Bottom of the lowest band, from local energies, in a rectangular lattice with plane group p2mg

A particle in the infinite continuum has H = −∇² + V, where

V = 1.5 C₁ + 0.8 C₂
C₁ = sin x sin y
C₂ = cos 2x cos y

The coordinates are the phases bᵢ·r of the cell's reciprocal basis, so ∇² = ∂x² + 2∂y², with energies in units of ħ²b₁²/2m. Reciprocal vectors G = (h, j) have integer entries, and |G|² = h² + 2j². Bound the least energy E₀, which is measured from V's mean.

Bounds are rounded outwards (lower ones down, upper ones up). Percentages come from the printed numbers.

Term by term V ≥ −(1.5×1 + 0.8×1) = −2.3, and subdividing the cell proves V ≥ v = −1.71. To improve on E₀ ≥ −1.71, write H = (∇ + ∇S)†·(∇ + ∇S) + ε, with S real and periodic. Here ε = V + ∇²S − |∇S|² is the local energy of exp(−S). The first term is nonnegative and annihilates exp(−S), so min ε ≤ E₀ ≤ max ε (Barta).

Build S from C₁ and C₂. Each symmetrized wave C below has −∇²C = tC, so its coefficient in ∇Cᵢ·∇Cⱼ is that in CᵢCⱼ times (tᵢ + tⱼ − t)/2.

wave | t | size at most
C₁ | 3 | 1
C₂ | 6 | 1
C₃ = cos 2x | 4 | 1
C₄ = cos 2y | 8 | 1
C₅ = sin x sin 2y | 9 | 1
C₆ = cos 2x cos 2y | 12 | 1
C₇ = cos 4x | 16 | 1
C₈ = sin 3x sin 2y | 17 | 1
C₉ = cos 4x cos 2y | 24 | 1

C₁² = 1/4 − (1/4) C₃ − (1/4) C₄ + (1/4) C₆, so |∇C₁|² = 3/4 − (1/4) C₃ + (1/4) C₄ − (3/4) C₆
C₁C₂ = −(1/4) C₅ + (1/4) C₈, so ∇C₁·∇C₂ = −C₈
C₂² = 1/4 + (1/4) C₄ + (1/4) C₇ + (1/4) C₉, so |∇C₂|² = 3/2 + (1/2) C₄ − (1/2) C₇ − (3/2) C₉

For S = s₁C₁ + s₂C₂, ε has mean −0.75 s₁² − 1.5 s₂², and its terms include C₁ times 1.5 − 3 s₁ and C₂ times 0.8 − 6 s₂.

The coefficients 0.5 and 2/15 would make ∇²S cancel V. Tuned for a term-by-term estimate, S = 0.5 C₁ + 0.13 C₂ gives
ε = −0.21285 + 0.02 C₂ + 0.0625 C₃ − 0.07095 C₄ + 0.1875 C₆ + 0.00845 C₇ + 0.13 C₈ + 0.02535 C₉.
The waves add up to at most 0.5048 in size, so E₀ ≥ −0.718.

Tuned for the true minimum, S = 0.41 C₁ + 0.12 C₂ gives
ε = −0.147675 + 0.27 C₁ + 0.08 C₂ + 0.042025 C₃ − 0.049225 C₄ + 0.126075 C₆ + 0.0072 C₇ + 0.0984 C₈ + 0.0216 C₉.
At (π/2, 0), ε ≈ −0.416, and subdivision proves −0.421 ≤ ε ≤ 0.29 everywhere.

Since min ε is concave in S, it can be maximized numerically, and then proved by subdivision. The listed waves join S in order of their terms' sizes in the last ε above. The shortfall is measured from the upper end of −0.208023 ≤ E₀ ≤ −0.208022, which Ritz's method and a Schur complement give in 471 fully symmetric functions (the ground state is positive, so it has that symmetry).

waves in S | rounded coefficients of C₁, C₂ | E₀ ≥ | relative shortfall | time
C₁ and C₂ | 0.40, 0.12 | −0.419 | 101% | 34 ms
+ C₆, C₈ | 0.45, 0.13 | −0.316 | 52% | 28 ms
+ C₃, C₄, C₉ | 0.48, 0.13 | −0.252 | 21% | 66 ms
+ C₅, C₇ | 0.48, 0.13 | −0.244 | 17% | 64 ms
+ 9 more from the previous row's ε | 0.49, 0.13 | −0.2126 | 2.2% | 0.2 s
+ 18 more from the previous row's ε | 0.49, 0.13 | −0.20839 | 0.18% | 0.5 s

Add one wave to C₁ and C₂ and optimize again, for six of the seven others. C₃ with a rounded coefficient of 0.012 gives E₀ ≥ −0.375 (removing 21% of the shortfall), C₄ with −0.012 gives −0.366 (25%), C₆ with 0.011 gives −0.362 (27%), C₇ with −0.0015 gives −0.400 (9.0%), C₈ with 0.0052 gives −0.399 (9.5%) and C₉ with −0.0013 gives −0.405 (6.6%).

Second-order perturbation theory gives −1.5²×(1/4)/3 − 0.8²×(1/4)/6 ≈ −0.2142, which is provably too low, by about 3.0% of |E₀|.